22 strictly correlated electrons in a dome-shaped dot with a dome-shaped core

In the continuous plane, 22 electrons have a density ρ that is the sum of a part ∝ (1 − r²/4)³ for r < 2, holding 1, and a part ∝ (1 − r²/16) for r < 4, holding 21. Pairs at distance d repel with w = 1/d. V is the least mean repulsion of any plan, a joint distribution of the 22 positions with density ρ.

Bounds on V and on integrals are rounded outwards (lower ones down, upper ones up), and percentages come from the printed numbers unless stated otherwise. The tangent's constant term is rounded down.

For a closed-form bound, project each position stereographically to a unit vector X in three dimensions, with r = 1.7 on the equator. Then 1/d = cc′/|X − X′| for c² = 3.4/(2.89 + r²). By its tangent in |X − X′|² near 1.45², 1/|X − X′| is at least 0.7064 + 0.328 X·X′. The pair sums are squares of Σc and ΣcX less self-terms, and a mean square is at least the squared mean. With ∫ρc ≥ 15.64, ∫ρc² ≤ 11.81 and |∫ρcX| ≥ 0.34, this gives V ≥ ½[0.7064(15.64² − 11.81) + 0.328(0.34² − 11.81)] ≥ 80.3.

Upper bounds. The mean number N(r) within r is 1, 2, … at r = 0.535, 0.770, 0.960, 1.13, 1.29, 1.43, 1.58, 1.71, 1.85, 1.98, 2.10, 2.23, 2.35, 2.47, 2.60, 2.73, 2.86, 3.00, 3.15, 3.33, 3.54. Cut ρ into 2200 thin annuli of equal weight, deal them into 100 equally likely configurations, optimize each one's angles and rotate it at random. Placing electrons at N(r) = t, 1 + t, 2 + t, … for 0 < t < 1 gives V ≤ 96.043, the zigzag t, 2 − t, 2 + t, 4 − t, 4 + t, … gives 95.990, and annealing the deal gives 95.886 (15 s).

Lower bounds. Suppose w ≥ g = u(r) + u(r′) + Σ_{l≤L} K_l(r, r′) cos lθ at all radii and mutual angles θ, where each kernel K_l is positive semidefinite. Summed over all pairs and self-pairs, its term is a sum of squared multipole moments, which average at least those of ρ (zero for l > 0). So V ≥ 21∫ρu + ½∬ρρK₀ − ½Σ∫ρK_l(r, r). A semidefinite program finds g in 22 radial splines, and interval arithmetic checks it everywhere, lowering it slightly where needed. Gaps to the best plan are relative to its repulsion:
L | unknowns | V ≥ | gap | time | g at r = r′ = 2.1
0 | 253 | 62.839 | 34% | 6 s | 0.238
1 | 506 | 81.396 | 15% | 8 s | 0.336 + 0.150 cos θ
2 | 759 | 88.938 | 7.2% | 8 s | 0.395 + 0.239 cos θ + 0.082 cos 2θ
3 | 1012 | 92.482 | 3.6% | 7 s | 0.435 + 0.300 cos θ + 0.132 cos 2θ + 0.049 cos 3θ
4 | 1265 | 94.236 | 1.7% | 11 s | 0.464 + 0.343 cos θ + 0.169 cos 2θ + 0.079 cos 3θ + 0.028 cos 4θ
6 | 1771 | 95.536 | 0.37% | 14 s | 0.500 + 0.404 cos θ + 0.218 cos 2θ + 0.120 cos 3θ + 0.063 cos 4θ + 0.029 cos 5θ + 0.010 cos 6θ
8 | 2277 | 95.791 | 0.099% | 22 s | 0.516 + 0.431 cos θ + 0.242 cos 2θ + 0.141 cos 3θ + 0.080 cos 4θ + 0.043 cos 5θ + 0.021 cos 6θ + 0.009 cos 7θ + 0.002 cos 8θ
12 | 3289 | 95.809 | 0.080% | 35 s | 0.518 + 0.434 cos θ + 0.245 cos 2θ + 0.144 cos 3θ + 0.083 cos 4θ + 0.045 cos 5θ + 0.023 cos 6θ + 0.010 cos 7θ + 0.004 cos 8θ + 0.001 cos 9θ
Terms of g under 0.0005 in size are left out.

So 95.809 ≤ V ≤ 95.886. What follows is uncertified. In the best plan, multipole fluctuations account for 2% of the unrounded gap (l = 0), 6% (l = 1), 4% (l = 2), 3% (l = 3), 4% (l = 4) and 5% (l = 5). The rest is any other l, w − g on the plan's pairs, and discretization.

The bound's derivative approximates the Kantorovich potential v = δV/δρ; a trap −v would balance the repulsion. The last three columns are averages over the best plan, for an electron at r and for the count within r:
r | N(r) | ρ | v − v(3.8) | r² × outward force | distance to nearest neighbour | count's variance
0.24 | 0.21 | 1.1 | 6.78 | 0.03 | 0.98 | 0.2
0.41 | 0.60 | 1.1 | 6.66 | 0.14 | 1.0 | 0.2
0.94 | 2.89 | 0.94 | 5.99 | 1.44 | 1.0 | 0.3
1.3 | 5.09 | 0.81 | 5.35 | 3.28 | 1.1 | 0.8
1.7 | 7.90 | 0.69 | 4.53 | 6.16 | 1.1 | 0.6
2 | 10.19 | 0.63 | 3.87 | 9.09 | 1.2 | 0.6
2.2 | 11.78 | 0.58 | 3.40 | 11.40 | 1.3 | 0.6
2.5 | 14.20 | 0.51 | 2.69 | 15.08 | 1.3 | 0.7
2.8 | 16.54 | 0.43 | 1.98 | 18.12 | 1.4 | 0.6
3.2 | 19.28 | 0.30 | 1.10 | 20.80 | 1.5 | 0.4
3.6 | 21.24 | 0.16 | 0.345 | 22.41 | 1.7 | 0.2
3.8 | 21.80 | 0.081 | 0 | 22.81 | 1.7 | 0.2

How closely the rounded series for g follow w at r = r′ = 2.1 (rounded and not yet lowered, they can slightly exceed it):
θ | w | L = 1 | L = 2 | L = 4 | L = 12
15° | 1.824 | 0.481 | 0.697 | 1.012 | 1.299
30° | 0.920 | 0.466 | 0.643 | 0.832 | 0.902
45° | 0.622 | 0.442 | 0.564 | 0.623 | 0.620
60° | 0.476 | 0.411 | 0.474 | 0.458 | 0.475
75° | 0.391 | 0.375 | 0.386 | 0.365 | 0.390
90° | 0.337 | 0.336 | 0.313 | 0.323 | 0.337
105° | 0.300 | 0.297 | 0.262 | 0.299 | 0.300
120° | 0.275 | 0.261 | 0.235 | 0.273 | 0.276
150° | 0.246 | 0.206 | 0.229 | 0.237 | 0.246
180° | 0.238 | 0.186 | 0.238 | 0.239 | 0.239

Each program's dual is a relaxed pair distribution. In any plan 22 + 2⟨Σ_{i<j} cos lθ⟩ is a mean square, but these distributions need to keep it nonnegative only for l ≤ L:
l | L = 1 | L = 2 | L = 4 | L = 12 | plan
1 | 0.1 | 0.2 | 0.1 | 0.2 | 0.1
2 | −431 | 0.3 | 0.7 | 0.3 | 0.3
3 | 83 | −418 | 1.8 | 2.1 | 1.4
4 | 457 | 99 | 1.5 | 5 | 5
5 | −77 | 59 | −355 | 1.7 | 2.1
6 | −384 | 420 | 124 | 4 | 4